Raising a lower bound a few operators at a time: 6 electrons in 6 orbitals of Ti(CH₃)F₄⁻

Ti(CH₃)F₄⁻, square pyramidal at the metal. Bond lengths in Å: Ti–C 2.20. We keep 6 electrons in 6 localized RHF/def2-SVP orbitals, and freeze the other 62. Filled in the mean field: 1 = p(F7), 2 = p(F8), 3 = σ(Ti–C). Empty: 4 = dxy(Ti), 5 = dyz(Ti), 6 = σ*(Ti–C).

Let a_p and b_p remove an up and a down electron from orbital p, and E_pq = a_p†a_q + b_p†b_q. Then H = Σ h_pq E_pq + ½ Σ (pq|rs) (E_pq E_rs − δ_qr E_ps) is defined by these rounded integrals, with h_pq = h_qp and (pq|rs) = (qp|rs) = (rs|pq). Any others are set to zero. That can drop small repulsion integrals, apart from their mean field, which we add to h. With that and the rounding, this H is only a model of the active space. Energies are in millihartree.
h11 = −2057, h22 = −2057, h33 = −1694, h44 = −1577, h55 = −1577, h66 = −1415, h13 = 7, h14 = −30, h15 = −8, h16 = −25, h23 = 7, h24 = 8, h25 = 30, h26 = −25, h34 = 9, h35 = −9, h36 = −73, h46 = −14, h56 = 14
(11|11) = 829, (11|22) = 203, (11|33) = 207, (11|44) = 304, (11|55) = 262, (11|66) = 249, (22|22) = 829, (22|33) = 207, (22|44) = 262, (22|55) = 304, (22|66) = 249, (33|33) = 528, (33|44) = 367, (33|55) = 367, (33|66) = 412, (44|44) = 621, (44|55) = 572, (44|66) = 487, (55|55) = 621, (55|66) = 487, (66|66) = 471
(14|14) = 23, (16|16) = 6, (25|25) = 23, (26|26) = 6, (34|34) = 8, (35|35) = 8, (36|36) = 117, (45|45) = 23, (46|46) = 13, (56|56) = 13
(11|12) = −4, (11|13) = −6, (11|14) = 91, (11|16) = 47, (11|23) = −2, (11|24) = −4, (11|25) = 9, (11|26) = −5, (11|34) = −4, (11|36) = 35, (11|46) = 12, (22|12) = −4, (22|13) = −2, (22|14) = −9, (22|15) = 4, (22|16) = −5, (22|23) = −6, (22|25) = −91, (22|26) = 47, (22|35) = 4, (22|36) = 35, (22|56) = −12, (33|13) = 4, (33|14) = −22, (33|16) = −8, (33|23) = 4, (33|25) = 22, (33|26) = −8, (33|36) = −65, (44|13) = −6, (44|14) = −38, (44|16) = −13, (44|23) = −6, (44|25) = 39, (44|26) = −16, (44|36) = 125, (55|13) = −6, (55|14) = −39, (55|16) = −16, (55|23) = −6, (55|25) = 38, (55|26) = −13, (55|36) = 125, (66|13) = −4, (66|14) = −30, (66|16) = −14, (66|23) = −4, (66|25) = 30, (66|26) = −14, (66|36) = 52
(13|36) = −6, (14|16) = 10, (14|25) = −4, (14|36) = −11, (15|45) = −3, (16|36) = −5, (23|36) = −6, (24|45) = 3, (25|26) = −10, (25|36) = 11, (26|36) = −5, (34|46) = 8, (35|56) = 8

E₀ is the lowest energy of this finite-basis H for 6 electrons with total spin 0. ⟨H⟩ is linear in the moments γ_pq = ⟨E_pq⟩ and Γ(pq|rs) = ⟨E_pq E_rs⟩ − δ_qr γ_ps, the spin-free one- and two-electron reduced density matrices (RDMs). As H is real, we can take the state to be real, with γ_pq = γ_qp and Γ(pq|rs) = Γ(rs|pq) = Γ(qp|sr). Minimizing ⟨H⟩ over all values of the moments that meet a chosen set of necessary conditions is a semidefinite program, and gives a lower bound (the variational 2-RDM method, or bootstrap).

Our operators are the excitations E_pq, the triplet excitations M_pq = √6 b_p†a_q, the singlet pairs S_pq = b_q a_p + b_p a_q, the triplet pairs T_pq = √6 a_q a_p, the hole pairs S† and T†, and c_p = √2 a_p and c†. The square roots only clear fractions. Averaging a state over all directions of its spin leaves γ and Γ unchanged, so we always do so, for trial states too. Then γ and Γ determine the averages of our operators' products. Normal ordering gives
⟨S_pq†S_rs⟩ = Γ(pr|qs) + Γ(ps|qr)
⟨T_pq†T_rs⟩ = Γ(pr|qs) − Γ(ps|qr)
For holes, add 2δ_pq w_rs + 2δ_rs w_pq − δ_ps w_rq − δ_rq w_ps to each Γ(pq|rs), where w = δ − γ.

The N-representability conditions that we impose are:
- Sum rules, two for the number of electrons and one for the total spin: Σ γ_pp = 6, Σ_r Γ(pq|rr) = 5γ_pq and Σ_r Γ(pr|rq) = −γ_pq.
- Box bounds: 0 ≤ γ_pp ≤ 2, 0 ≤ Γ(pp|qq) ≤ 4, and any other γ is within ±1 and Γ within ±2.
- ⟨A†A⟩ ≥ 0 for each single operator A above.
- The square O†O has ⟨O†O⟩ ≥ 0 for every real combination O of the operators in a chosen basis, so that their moment matrix ⟨A†B⟩ is positive semidefinite. It has a block for each type of operator, and the constant 1 counts as type E. Complete blocks give the P (S, T), Q (S†, T†) and G (E, M) conditions.

This H is small enough to diagonalize, so we do that first. To make a trial state, we take the main kets of the exact lowest state, and optimize and round their amplitudes. This trial state, which we don't normalize, gives an upper bound. In its kets, pq creates the singlet pair a_p†b_q† + a_q†b_p†, and pp creates a_p†b_p†.
ψ = 500|11 22 33⟩ − 75|11 22 66⟩ + 17|11 22 36⟩ − 8|11 33 55⟩ − 8|22 33 44⟩ − 6|11 25 36⟩ + 6|14 22 36⟩ − 4|11 22 44⟩ − 4|11 22 55⟩ − 4|11 23 66⟩ − 4|13 22 66⟩ + 3|11 25 33⟩ + 3|11 33 56⟩ − 3|14 22 33⟩ − 3|22 33 46⟩ + 2|11 25 66⟩ − 2|11 26 33⟩ − 2|11 33 66⟩ − 2|14 22 66⟩ + 2|14 25 33⟩ − 2|16 22 33⟩ − 2|22 33 66⟩ + |11 36 55⟩ + |22 36 44⟩
Its energy is U ≈ −6981.666, and its correlation energy, counted from its first ket, is 20. The orbitals hold 2.00, 2.00, 1.95, 0.00, 0.00 and 0.05 electrons. By the gap we mean U minus the lower bound, and by a gain or loss a rise or fall of the lower bound. We also solve with complete blocks beforehand, and use that bound and E₀ to judge our progress and decide when to stop.

We start with these operators in the basis:
Complete blocks: E, M, T
The bound is then −6983.137.

At each step we look for single operators or small groups that would rule out the current minimizer, and shortlist them, mainly by cheap estimates that use ψ. We try each candidate by solving again, and keep the one that raises the bound most per operator. Those that we show or work through are picked afterwards: the winner, and a sample that favours large gains and violations. Choices are made before rounding, and ties or very near ties are broken arbitrarily. Gains, losses and computed bounds follow from the rounded gaps, so a very small gain or loss shows as zero. Moments, matrix entries, weights and other diagnostics are each rounded from unrounded values, so they can disagree in the last digits, or show as zero when small. Numbers are computed in floating point unless they are called proved. Proved bounds are rounded outwards, and the windows between them come from the printed numbers, as do percentages. By the minimizer we mean the optimal moments, taken near their analytic centre if they aren't unique.

The dual solution is a certificate: it writes ⟨H⟩ as the bound plus nonnegative terms, such as weighted squares. A term's slack is its value in ψ, so the slacks add up to the gap and show where the bound, or ψ, falls short. In a tight certificate, an operator's square can therefore have a large weight only if the operator nearly annihilates ψ. A certificate's split into squares isn't unique, so squares that we quote in different places can come from different splits. If a square averages to −v at the minimizer, forcing it up to zero should raise the bound by about kv²/2, where k is its stiffness. A new operator often gains more than that, since it allows other squares too. One extra solve gives the stiffness of every square: 1/k = gᵀ(∇²Φ)⁻¹g, where g is the gradient of that average with respect to the independent moments, and Φ = −μ Σ log det is the interior-point solver's barrier, summed over the blocks and scalar inequalities, at the central path's point with μ = gap/200.

Step 1. The gap is 1.471. We try 13 candidates, and show 9.
Terms with most slack, taking at most one from each block: the square of E33 + 0.99 E66 − 0.74 E14 + 0.74 E25 + … with weight 57 has 0.23; the square of M14 + M25 + 0.35 M16 − 0.35 M26 + … with weight 44 has 0.17; the square of S11† with weight 93 has 0.13.
(a) For A = S11† and B = S44†,
⟨A†A⟩ = 4 − 4γ11 + 2Γ(11|11) = 0
⟨A†B⟩ = 2Γ(14|14) = −0.117, ⟨B†B⟩ = 4 − 4γ44 + 2Γ(44|44) = 3.99
So O = A + 0.03B has ⟨O†O⟩ = −0.0034, against 0.0013 in ψ.
Adding S11† and S44† would give the enlarged matrix the lowest eigenvalue −0.0035, whose eigenvector's square has stiffness 28000, which suggests a gain of 0.17. They gain 0.237.
(b) The minimizer has Γ(22|25) = 0.017 (0.009 in ψ; coefficient −182 in ⟨H⟩, counting every term with this moment). For A = S22† and B = S25†,
⟨A†A⟩ = 4 − 4γ22 + 2Γ(22|22) = 0
⟨A†B⟩ = −2γ25 + 2Γ(22|25) = 0.0022, ⟨B†B⟩ = 2 − γ22 − γ55 + Γ(22|55) + Γ(25|52) = 0.0032
So O = A − 0.5B has ⟨O†O⟩ = −0.0014, against 0.0011 in ψ.
Adding S22† and S25† would give eigenvalue −0.0012 and stiffness 37000, so we expect 0.027. They gain 0.064.
(c) The minimizer has Γ(46|46) = −0.005 (0.002 in ψ; coefficient 13 in ⟨H⟩), Γ(34|34) = −0.049 (−0.016 in ψ; coefficient 8 in ⟨H⟩), Γ(33|33) = 1.94, Γ(36|36) = −0.292, Γ(44|44) = 0.003 and Γ(66|66) = 0.045. For O = S44 + S66 + 0.2 S33,
⟨O†O⟩ = 2Γ(44|44) + 2Γ(66|66) + 0.08Γ(33|33) + 4Γ(46|46) + 0.8Γ(34|34) + 0.8Γ(36|36) = 0.006 + 0.090 + 0.155 − 0.020 − 0.039 − 0.234 = −0.042, against 0.010 in ψ.
Adding S33, S44 and S66 would give eigenvalue −0.021 and stiffness 450, so we expect 0.10. They gain 0.089.
Gains from other candidates: S33, S55 and S66 → 0.089; S44, S46 and S55 → 0.045; S44 and S55 → 0.026; S11† and S22† → 0.003; S11† and S46† → 0.056; S22† and S55† → 0.237.
We keep S11† and S44†. To see why S11† and S44† go together, note that S11†|22 33 44⟩ = S44†|11 22 33⟩. These kets have amplitudes −8 and 500 in ψ, so they cancel in S11† + 0.016 S44†. Its square averages to 0.00042 in ψ, against 0.0014 for S11† alone. The new certificate has S44† in the square of S11† + 0.018 S44†, with weight 118, and its cross terms with S44† supply 8.7 of the coefficient 23 of Γ(14|14) in ⟨H⟩.

Step 2. The gap is 1.234. We try 22 candidates, and show 7.
Slack in each block or other part of the certificate, leaving out any that rounds to zero: single operators 0.13, E 0.44, M 0.60, S† 0.05, T 0.01.
The minimizer has Γ(11|14) = −0.012 (−0.009 in ψ; coefficient 182 in ⟨H⟩). For A = S11†, B = S14† and C = S44†,
⟨A†A⟩ = 4 − 4γ11 + 2Γ(11|11) = 0.0013
⟨A†B⟩ = −2γ14 + 2Γ(11|14) = −0.0020, ⟨B†B⟩ = 2 − γ11 − γ44 + Γ(11|44) + Γ(14|41) = 0.0025
⟨A†C⟩ = 2Γ(14|14) = −0.073, ⟨B†C⟩ = −2γ14 + 2Γ(14|44) = 0.024, ⟨C†C⟩ = 4 − 4γ44 + 2Γ(44|44) = 3.99
So O = A + 0.5B + 0.02C has ⟨O†O⟩ = −0.00092, against 0.00062 in ψ.
Adding S14† would give eigenvalue −0.00078 and stiffness 47000, so we expect 0.014. It gains 0.048.
Other candidates:
add | lowest eigenvector of the enlarged matrix | eigenvalue −v | eigenvector's square in ψ | k | kv²/2 | gain
S33, S44, S66 | 0.7 S44 + 0.7 S66 + 0.1 S33 | −0.016 | 0.0020 | 490 | 0.063 | 0.064
S33, S55, S66 | 0.7 S66 + 0.7 S55 + 0.1 S33 | −0.021 | 0.0021 | 470 | 0.10 | 0.090
S44, S55 | 0.8 S44 + 0.6 S55 | −0.0027 | 0.0015 | 5000 | 0.018 | 0.024
S22† | 0.7 S11† − 0.7 S22† + … | −0.0035 | 0.00085 | 480 | 0.003 | 0.003
S22†, S55† | 0.8 S22† − 0.5 S11† + 0.03 S55† + … | −0.0057 | 0.00094 | 580 | 0.009 | 0.240
S46† | S11† + 0.03 S46† + … | −0.0022 | 0.0011 | 24000 | 0.058 | 0.141
We keep S46†, which puts a singlet pair into dxy(Ti) and σ*(Ti–C).

Step 3. The gap is 1.093. We try 19 candidates, and show 8.
Terms with most slack: the square of E22 − 0.82 E25 − 0.69 E33 − 0.96 + … with weight 70 has 0.18; the square of M25 − 0.35 M26 − 0.18 M55 − 0.16 M35 + … with weight 90 has 0.15; the square of S22† with weight 89 has 0.12.
(a) The minimizer has Γ(11|14) = −0.0111 (−0.0088 in ψ; coefficient 182 in ⟨H⟩). For A = S11†, B = S14† and C = S44†,
⟨A†A⟩ = 4 − 4γ11 + 2Γ(11|11) = 0.00204
⟨A†B⟩ = −2γ14 + 2Γ(11|14) = −0.00176, ⟨B†B⟩ = 2 − γ11 − γ44 + Γ(11|44) + Γ(14|41) = 0.0021
⟨A†C⟩ = 2Γ(14|14) = −0.080, ⟨B†C⟩ = −2γ14 + 2Γ(14|44) = 0.022, ⟨C†C⟩ = 4 − 4γ44 + 2Γ(44|44) = 3.99
So O = A + 0.6B + 0.02C has ⟨O†O⟩ = −0.00039, against 0.00075 in ψ.
Adding S14† would give eigenvalue −0.00056 and stiffness 60000, so we expect 0.009. It gains 0.043.
(b) The minimizer has Γ(56|56) = −0.004 (0.002 in ψ; coefficient 13 in ⟨H⟩), Γ(35|35) = −0.047 (−0.016 in ψ; coefficient 8 in ⟨H⟩), Γ(33|33) = 1.94, Γ(36|36) = −0.292, Γ(55|55) = 0.003 and Γ(66|66) = 0.045. For O = S55 + S66 + 0.2 S33,
⟨O†O⟩ = 2Γ(55|55) + 2Γ(66|66) + 0.08Γ(33|33) + 4Γ(56|56) + 0.8Γ(35|35) + 0.8Γ(36|36) = 0.006 + 0.090 + 0.155 − 0.016 − 0.038 − 0.234 = −0.037, against 0.010 in ψ.
Adding S33, S55 and S66 would give eigenvalue −0.020 and stiffness 470, so we expect 0.094. They gain 0.080.
(c) The minimizer has Γ(45|45) = −0.0028 (0.0001 in ψ; coefficient 23 in ⟨H⟩), Γ(44|44) = 0.0014 and Γ(55|55) = 0.0027. For O = S44 + 0.8 S55,
⟨O†O⟩ = 2Γ(44|44) + 1.28Γ(55|55) + 3.2Γ(45|45) = 0.0028 + 0.0035 − 0.0090 = −0.0027, against 0.0025 in ψ.
Adding S44 and S55 would give eigenvalue −0.0017 and stiffness 5800, so we expect 0.008. They gain 0.014.
Gains from other candidates: S33, S44 and S66 → 0.043; S36, S44 and S55 → 0.062; S22† and S55† → 0.235; S33†, S55† and S66† → 0.198; S66† → 0.038.
We keep S22† and S55†. Note that S22†|11 33 55⟩ = S55†|11 22 33⟩. These kets have amplitudes −8 and 500 in ψ, so they cancel in S22† + 0.016 S55†. Its square averages to 0.00042 in ψ, against 0.0014 for S22† alone. The new certificate has S55† in the square of S22† + 0.017 S55† + …, with weight 122, and its cross terms with S55† supply 8.5 of the coefficient 23 of Γ(25|25) in ⟨H⟩.

Step 4. The gap is 0.858. We try 24 candidates, and show 8.
The off-diagonal moments that lower the minimizer's energy most, relative to ψ, are Γ(22|25) = 0.0122 (0.0088 in ψ; coefficient −182 in ⟨H⟩), Γ(22|26) = −0.012 (−0.007 in ψ; coefficient 94 in ⟨H⟩), Γ(25|26) = 0.034 (0.012 in ψ; coefficient −20 in ⟨H⟩) and Γ(11|14) = −0.0109 (−0.0088 in ψ; coefficient 182 in ⟨H⟩).
The minimizer has Γ(35|35) = −0.042 (−0.016 in ψ; coefficient 8 in ⟨H⟩), Γ(56|56) = −0.0022 (0.002 in ψ; coefficient 13 in ⟨H⟩), Γ(33|33) = 1.95, Γ(36|36) = −0.292, Γ(55|55) = 0.001 and Γ(66|66) = 0.045. For O = S55 + S66 + 0.2 S33,
⟨O†O⟩ = 2Γ(55|55) + 2Γ(66|66) + 0.08Γ(33|33) + 4Γ(56|56) + 0.8Γ(35|35) + 0.8Γ(36|36) = 0.002 + 0.090 + 0.156 − 0.009 − 0.034 − 0.234 = −0.029, against 0.010 in ψ.
Adding S33, S55 and S66 would give eigenvalue −0.016 and stiffness 540, so we expect 0.069. They gain 0.066.
Other candidates:
add | eigenvector | −v | in ψ | k | kv²/2 | gain
S33, S44, S66 | 0.7 S44 + 0.7 S66 + 0.1 S33 | −0.013 | 0.0018 | 580 | 0.049 | 0.052
S36, S44, S55 | 0.6 S55 + 0.6 S44 + 0.5 S36 | −0.0064 | 0.0018 | 1900 | 0.039 | 0.050
S25† | 0.9 S22† − 0.4 S25† + … | −0.00068 | 0.00034 | 60000 | 0.014 | 0.042
S36† | 0.9 S22† + 0.4 S11† + 0.2 S36† + … | −0.00035 | 0.0010 | 5900 | <0.001 | 0.001
S56† | S22† − 0.08 S11† − 0.03 S56† + … | −0.0023 | 0.0011 | 23000 | 0.061 | 0.137
S66† | 0.9 S11† + 0.3 S22† + 0.014 S66† + … | −0.00080 | 0.00051 | 51000 | 0.016 | 0.044
T12†, T45† | T12† − 0.009 T45† | −0.00047 | 0.00015 | 87000 | 0.010 | 0.012
We keep S56†, which puts a singlet pair into dyz(Ti) and σ*(Ti–C).

Step 5. The gap is 0.721. We try 20 candidates, and show 8.
Terms with most slack: the square of E33 + 0.95 E66 − 0.86 E36 − 1.52 + … with weight 69 has 0.10; the square of M13 − M23 + 0.64 M64 + 0.64 M65 + … with weight 14 has 0.08.
(a) The minimizer has Γ(16|16) = −0.028 (−0.008 in ψ; coefficient 6 in ⟨H⟩) and Γ(34|34) = −0.038 (−0.016 in ψ; coefficient 8 in ⟨H⟩). For A = S33†, B = S11†, C = S66† and D = S44†,
⟨A†A⟩ = 4 − 4γ33 + 2Γ(33|33) = 0.0878
⟨A†B⟩ = 2Γ(13|13) = 0.0050, ⟨B†B⟩ = 4 − 4γ11 + 2Γ(11|11) = 0.002
⟨A†C⟩ = 2Γ(36|36) = −0.585, ⟨B†C⟩ = 2Γ(16|16) = −0.056, ⟨C†C⟩ = 4 − 4γ66 + 2Γ(66|66) = 3.90
⟨A†D⟩ = 2Γ(34|34) = −0.08, ⟨B†D⟩ = 2Γ(14|14) = −0.08, ⟨C†D⟩ = 2Γ(46|46) = 0.00, ⟨D†D⟩ = 4 − 4γ44 + 2Γ(44|44) = 3.99
So O = A + 0.9B + 0.16C + 0.04D has ⟨O†O⟩ = −0.011, against 0.0026 in ψ.
Adding S33† and S66† would give eigenvalue −0.0091 and stiffness 590, so we expect 0.024. They gain 0.152, and separately they gain 0.011 and 0.096.
(b) For A = S12† and B = S46†,
⟨A†A⟩ = 2 − γ11 − γ22 + Γ(11|22) + Γ(12|21) = 0
⟨A†B⟩ = Γ(14|26) + Γ(16|24) = 0.0083, ⟨B†B⟩ = 2 − γ44 − γ66 + Γ(44|66) + Γ(46|64) = 1.95
So O = A − 0.004B has ⟨O†O⟩ = −0.000035, against 0.000062 in ψ.
Adding S12† would give eigenvalue −0.00024 and stiffness 49000, so we expect 0.001. It gains 0.004.
(c) For A = T12† and B = T45†,
⟨A†A⟩ = 6 − 3γ11 − 3γ22 + Γ(11|22) − Γ(12|21) = 0
⟨A†B⟩ = Γ(14|25) − Γ(15|24) = 0.053, ⟨B†B⟩ = 6 − 3γ44 − 3γ55 + Γ(44|55) − Γ(45|54) = 5.99
So O = A − 0.01B has ⟨O†O⟩ = −0.00046, against 0.00023 in ψ.
Adding T12† and T45† would give eigenvalue −0.00046 and stiffness 110000, so we expect 0.012. They gain 0.012.
Gains from other candidates: S33, S44 and S66 → 0.048; S14† → 0.040; S33† → 0.011; S66† → 0.096; T12†, T45† and T46† → 0.013.
We keep S66†, which puts a singlet pair into σ*(Ti–C).

Step 6. The gap is 0.625. We try 22 candidates, and show 8.
Slack by part: single operators 0.01, E 0.25, M 0.31, S† 0.05, T 0.01.
(a) The minimizer has Γ(34|34) = −0.035 (−0.016 in ψ; coefficient 8 in ⟨H⟩) and Γ(35|35) = −0.035 (−0.016 in ψ; coefficient 8 in ⟨H⟩). For A = S33†, B = S66†, C = S44† and D = S55†,
⟨A†A⟩ = 4 − 4γ33 + 2Γ(33|33) = 0.0882
⟨A†B⟩ = 2Γ(36|36) = −0.5856, ⟨B†B⟩ = 4 − 4γ66 + 2Γ(66|66) = 3.896
⟨A†C⟩ = 2Γ(34|34) = −0.071, ⟨B†C⟩ = 2Γ(46|46) = 0.00, ⟨C†C⟩ = 4 − 4γ44 + 2Γ(44|44) = 3.99
⟨A†D⟩ = 2Γ(35|35) = −0.071, ⟨B†D⟩ = 2Γ(56|56) = 0.00, ⟨C†D⟩ = 2Γ(45|45) = 0.00, ⟨D†D⟩ = 4 − 4γ55 + 2Γ(55|55) = 3.99
So O = A + 0.15B + 0.02C + 0.02D has ⟨O†O⟩ = −0.0023, against 0.0017 in ψ.
Adding S33† would give eigenvalue −0.0025 and stiffness 2600, so we expect 0.008. It gains 0.056.
(b) The minimizer has Γ(46|46) = −0.0023 (0.002 in ψ; coefficient 13 in ⟨H⟩), Γ(34|34) = −0.035 (−0.016 in ψ; coefficient 8 in ⟨H⟩), Γ(33|33) = 1.95, Γ(36|36) = −0.293, Γ(44|44) = 0.001 and Γ(66|66) = 0.045. For O = S44 + S66 + 0.2 S33,
⟨O†O⟩ = 2Γ(44|44) + 2Γ(66|66) + 0.08Γ(33|33) + 4Γ(46|46) + 0.8Γ(34|34) + 0.8Γ(36|36) = 0.002 + 0.090 + 0.156 − 0.009 − 0.028 − 0.234 = −0.023, against 0.010 in ψ.
Adding S33, S44 and S66 would give eigenvalue −0.014 and stiffness 720, so we expect 0.071. They gain 0.063.
Gains from other candidates: S33, S55 and S66 → 0.063; S12† and S33† → 0.063; S12†, S33† and S36† → 0.128; S14† → 0.040; S25† → 0.040; T12† and T45† → 0.012.
We keep S33†, which puts a singlet pair into σ(Ti–C). Note that S33†|11 22 66⟩ = S66†|11 22 33⟩. These kets have amplitudes −75 and 500 in ψ, so they cancel in S33† + 0.15 S66†. Its square averages to 0.00093 in ψ, against 0.088 for S33† alone. The new certificate has S33† in the square of S33† + 0.15 S66† + …, with weight 46, and its cross terms with S33† supply 28 of the coefficient 117 of Γ(36|36) in ⟨H⟩.

Step 7. The gap is 0.569. We try 21 candidates, and show 9.
(a) The minimizer has Γ(11|14) = −0.0101 (−0.0088 in ψ; coefficient 182 in ⟨H⟩). For A = S11†, B = S14† and C = S44†,
⟨A†A⟩ = 4 − 4γ11 + 2Γ(11|11) = 0.00181
⟨A†B⟩ = −2γ14 + 2Γ(11|14) = −0.001434, ⟨B†B⟩ = 2 − γ11 − γ44 + Γ(11|44) + Γ(14|41) = 0.00197
⟨A†C⟩ = 2Γ(14|14) = −0.0712, ⟨B†C⟩ = −2γ14 + 2Γ(14|44) = 0.0200, ⟨C†C⟩ = 4 − 4γ44 + 2Γ(44|44) = 3.99
So O = A + 0.6B + 0.015C has ⟨O†O⟩ = −0.000080, against 0.00056 in ψ.
Adding S14† would give eigenvalue −0.00043 and stiffness 140000, so we expect 0.013. It gains 0.037.
(b) The minimizer has Γ(33|36) = 0.0673 (0.0654 in ψ; coefficient −130 in ⟨H⟩). For A = S33†, B = S36†, C = S11† and D = S66†,
⟨A†A⟩ = 4 − 4γ33 + 2Γ(33|33) = 0.0897
⟨A†B⟩ = −2γ36 + 2Γ(33|36) = 0.0224, ⟨B†B⟩ = 2 − γ33 − γ66 + Γ(33|66) + Γ(36|63) = 0.0072
⟨A†C⟩ = 2Γ(13|13) = 0.0037, ⟨B†C⟩ = 2Γ(13|16) = −0.0006, ⟨C†C⟩ = 4 − 4γ11 + 2Γ(11|11) = 0.0018
⟨A†D⟩ = 2Γ(36|36) = −0.5852, ⟨B†D⟩ = −2γ36 + 2Γ(36|66) = −0.1342, ⟨C†D⟩ = 2Γ(16|16) = −0.0183, ⟨D†D⟩ = 4 − 4γ66 + 2Γ(66|66) = 3.90
So O = A − 0.9B − 0.8C + 0.12D has ⟨O†O⟩ = −0.0022, against 0.0013 in ψ.
Adding S36† would give eigenvalue −0.0017 and stiffness 2700, so we expect 0.004. It gains 0.070.
Gains from other candidates: S33, S44 and S66 → 0.059; S33, S55 and S66 → 0.059; S36 and S44 → 0.005; S36, S44 and S55 → 0.042; S12† → 0.007; S25† → 0.037; T12† and T45† → 0.007.
We keep S36†, which puts a singlet pair into σ(Ti–C) and σ*(Ti–C). Since S36† puts an electron into the nearly full σ(Ti–C), it nearly annihilates ψ, and its square averages to only 0.0070 there. The new certificate has S36† in the square of S33† − 0.46 S36† + 0.13 S66† + …, with weight 79.

Step 8. The gap is 0.499. We try 19 candidates, and show 7.
Terms with most slack: the square of E36 − 0.41 E11 − 0.41 E22 + 1.95 + … with weight 138 has 0.07; the square of M13 + M23 + 0.94 M64 − 0.94 M65 + … with weight 6.4 has 0.06.
add | eigenvector | −v | in ψ | k | kv²/2 | gain
S33, S44, S55, S66 | 0.7 S66 + 0.5 S44 + 0.5 S55 + 0.1 S33 | −0.017 | 0.0018 | 890 | 0.13 | 0.165
S33, S44, S66 | 0.7 S66 + 0.7 S44 + 0.1 S33 | −0.011 | 0.0016 | 980 | 0.059 | 0.067
S33, S55, S66 | 0.7 S66 + 0.7 S55 + 0.1 S33 | −0.011 | 0.0016 | 980 | 0.059 | 0.067
S36, S44 | 0.8 S44 + 0.6 S36 | −0.0036 | 0.0023 | 1900 | 0.012 | 0.013
S12† | 0.7 S12† + 0.6 S33† − 0.3 S36† + 0.09 S66† + … | −0.0019 | 0.00020 | 830 | 0.001 | 0.002
S14† | 0.6 S11† + 0.6 S33† + 0.5 S14† − 0.3 S36† + … | −0.00058 | 0.00028 | 90000 | 0.015 | 0.037
S25† | 0.6 S22† + 0.6 S33† − 0.5 S25† − 0.3 S36† + … | −0.00058 | 0.00028 | 90000 | 0.015 | 0.037
We keep S33, S44, S55 and S66. Note that S66|11 22 66⟩ = S33|11 22 33⟩. These kets have amplitudes −75 and 500 in ψ, so they cancel in S66 + 0.15 S33. Its square averages to 0.0016 in ψ, against 0.089 for S66 alone. The new certificate has S33 in the square of S66 + S44 + S55 + 0.17 S33, with weight 5.8, and its cross terms with S33 supply 4.0 of the coefficient 8 of Γ(34|34) in ⟨H⟩.

With 13 operators added, the bound is −6982.000 and the gap is 0.334. We stop here, because little is left to gain in this way.

To judge what completing one block would gain, we can add up kv²/2 over the negative eigenvectors that it would have at the last minimizer:
block | lowest eigenvalue | Σ kv²/2 | gain
S | −0.0072 | 0.060 | 0.091
S† | −0.0063 | 0.011 | 0.095
T† | −0.00024 | 0.008 | 0.020
Completing every block, which gives all of P, Q and G, would leave a gap of 0.159. Adding the T1 and T2 conditions as well, ⟨O†O + OO†⟩ ≥ 0 for every cubic O, would leave 0.067.

To see which of the first 7 choices still matter, we take each out of the final basis in turn:
operators | gain when added | loss if removed now
S11†, S44† | 0.237 | 0.310
S46† | 0.141 | 0.103
S22†, S55† | 0.235 | 0.310
S56† | 0.137 | 0.103
S66† | 0.096 | 0.211
S33† | 0.056 | 0.098
S36† | 0.070 | 0.069

The sum-of-squares certificate for the conditions that we chose, rounded to rational numbers and verified in exact arithmetic, proves E₀ ≥ −6982.001. These are some of its main squares:
weight | operator | slack
190 | E36 − 0.26 E11 − 0.26 E22 + 1.27 + … | 0.053
158 | E22 + 0.88 E55 − 0.62 E25 − 2.73 + … | 0.031
120 | E14 − 0.38 E66 − 0.33 E33 + 0.33 E16 + … | 0.031
73 | S33† − 0.51 S36† + 0.13 S66† + … | 0.013
66 | E25 + 0.28 E66 + 0.24 E33 − 0.23 E16 + … | 0.013
5.8 | S66 + S44 + S55 + 0.17 S33 | 0.027
Since E36 puts an electron into the nearly full σ(Ti–C), it nearly annihilates ψ, and its square averages to only 0.051 there.

With the trial state, we have proved −6982.001 ≤ E₀ ≤ −6981.666, a window of 0.335, or 1.7% of ψ's correlation energy. Our earlier diagonalization gave E₀ ≈ −6981.731, so the lower bound is off by 0.270 and the upper by 0.065.